Free energy of the Potts lattice gas on the square lattice

The infinite square lattice has a site at each integer (x,y). Bonds join sites that differ by (1,0) or (0,1). Each site is empty (0, with n = 0) or holds a particle a, b or c (n = 1). sᵢⱼ is 1 for two particles of the same species and otherwise 0. The Boltzmann weight has a factor (1/3)^sᵢⱼ for each bond and 4^nᵢ for each site. Z sums these weights on a box of N sites with free boundaries. Bound p = lim (ln Z)/N, which is −βf per site.

Bounds are rounded outwards (lower ones down, upper ones up). Gaps and percentages come from the printed numbers.

Label sublattices by x + y mod 2, and give the states 0, a, b, c independent probabilities (3/17, 1/17, 13/34, 13/34) on sublattice 0; (8/45, 5/9, 2/15, 2/15) on sublattice 1. By Gibbs–Bogoliubov, p is at least any state's entropy plus its mean log weight, here 1.1894 + 0.2693 ln(1/3) + 0.8229 ln 4, so p ≥ 2.0343.

Order the sites by y, then x, and write the weight as a product of one factor W per site, which depends on that site and on a few earlier ones, its shield. Summing over the last site turns its W into a number R(shield), and so on backwards, so each site multiplies Z by between min R and max R. Moving a positive factor from some sites in one W to their translates in another leaves p unchanged, and can make R more even. Site 0 is the origin, and its shield is the first k of 1, 2, … = (−1,0), (0,−1), (1,−1), (2,−1), (3,−1), (−2,0), (4,−1). Shield states are listed up to permuting the species.

With nothing moved, only the sites that interact with site 0 matter.
W = (1/3)^(s₀₁ + s₀₂) · 4^n₀, so R(00) = 1 + 3×4 = 13, R(0a) = R(a0) = 1 + 4/3 + 2×4 = 31/3, R(aa) = 1 + 4/9 + 2×4 = 85/9, R(ab) = 1 + 2×4/3 + 4 = 23/3.
Hence 23/3 ≤ e^p ≤ 13, and 2.036 ≤ p ≤ 2.565.

At k = 2, move factors from 1 to 0 and 2 to 0.
W = (1/3)^(s₀₁ + s₀₂) · 4^n₀ · (4/5)^(2n₀ − n₁ − n₂), so R(00) = 1 + 3×64/25 = 217/25, R(0a) = R(a0) = 5/4 + 16/15 + 2×16/5 = 523/60, R(aa) = 25/16 + 4/9 + 2×4 = 1441/144, R(ab) = 25/16 + 2×4/3 + 4 = 395/48.
Hence 395/48 ≤ e^p ≤ 1441/144, and 2.107 ≤ p ≤ 2.304.

At k = 3, move factors from 1 to 0; 2 to 0 and 1,2 to 0,3.
W = (1/3)^(s₀₁ + s₀₂) · 4^n₀ · (4/5)^(2n₀ − n₁ − n₂) · (23/24)^(n₀n₃ − n₁n₂) · (13/11)^(s₀₃ − s₁₂), so R(000) = 8.680, R(00a) = 8.806, R(0a0) = R(a00) = 8.717, R(0aa) = R(a0a) = 8.591, R(0ab) = R(a0b) = 8.963, R(aa0) = 8.836, R(aaa) = 8.593, R(aab) = 1.3796 + 0.3761 + 4.0000 + 3.3846 ≈ 9.140, R(ab0) = 8.587, R(aba) = R(abb) = 1.6304 + 1.5758 + 1.3333 + 4.0000 ≈ 8.540, R(abc) = 9.024.
Hence, rounding outwards, 8.539 ≤ e^p ≤ 9.141, and 2.144 ≤ p ≤ 2.213.

Next, arbitrary moved factors are optimized for each side separately, the lower one by a local search. The upper bound is then the Markov entropy decomposition, which replaces the entropy per site by that of a site given its shield. Gaps are relative to Δ = p − 2.0140, the gain over uniformly random states, which is 0.166 at the midpoint of the best bounds.
k | shield states | p ≥ | p ≤ | gap/Δ | time
2 | 5 | 2.117 | 2.284 | 101% | 0.06 s
3 | 15 | 2.149 | 2.195 | 28% | 0.06 s
4 | 51 | 2.171 | 2.189 | 11% | 0.08 s
5 | 187 | 2.174 | 2.188 | 8.4% | 0.1 s
6 | 715 | 2.1782 | 2.1824 | 2.5% | 0.2 s
7 | 2,795 | 2.1787 | 2.1818 | 1.9% | 2 s

Adding (1,−1) at k = 3 divides the gap by 3.6, while adding (3,−1) at k = 5 removes 22% of it. The Bethe approximation, 2.1735, lies 3.1% of Δ below the best lower bound. At k = 5, the upper bound is 2.565 with nothing moved, 2.284 with one-site factors, 2.193 with pairs and 2.188 with triples, as with all factors.

The local distribution that attains the k = 7 upper bound has, uncertified, ⟨sᵢⱼ⟩ = 0.089 and ⟨nᵢ⟩ = 0.842, against 0.135 and 0.823 in the product state. With the weight 4^(nᵢ) changed to w^(nᵢ), w = 10/3 gives p ≤ 2.0304 and w = 24/5 gives p ≤ 2.3373. As p is convex in ln w, with slope ⟨nᵢ⟩, chords to p ≥ 2.1787 prove 0.813 ≤ ⟨nᵢ⟩ ≤ 0.870, averaged over sites.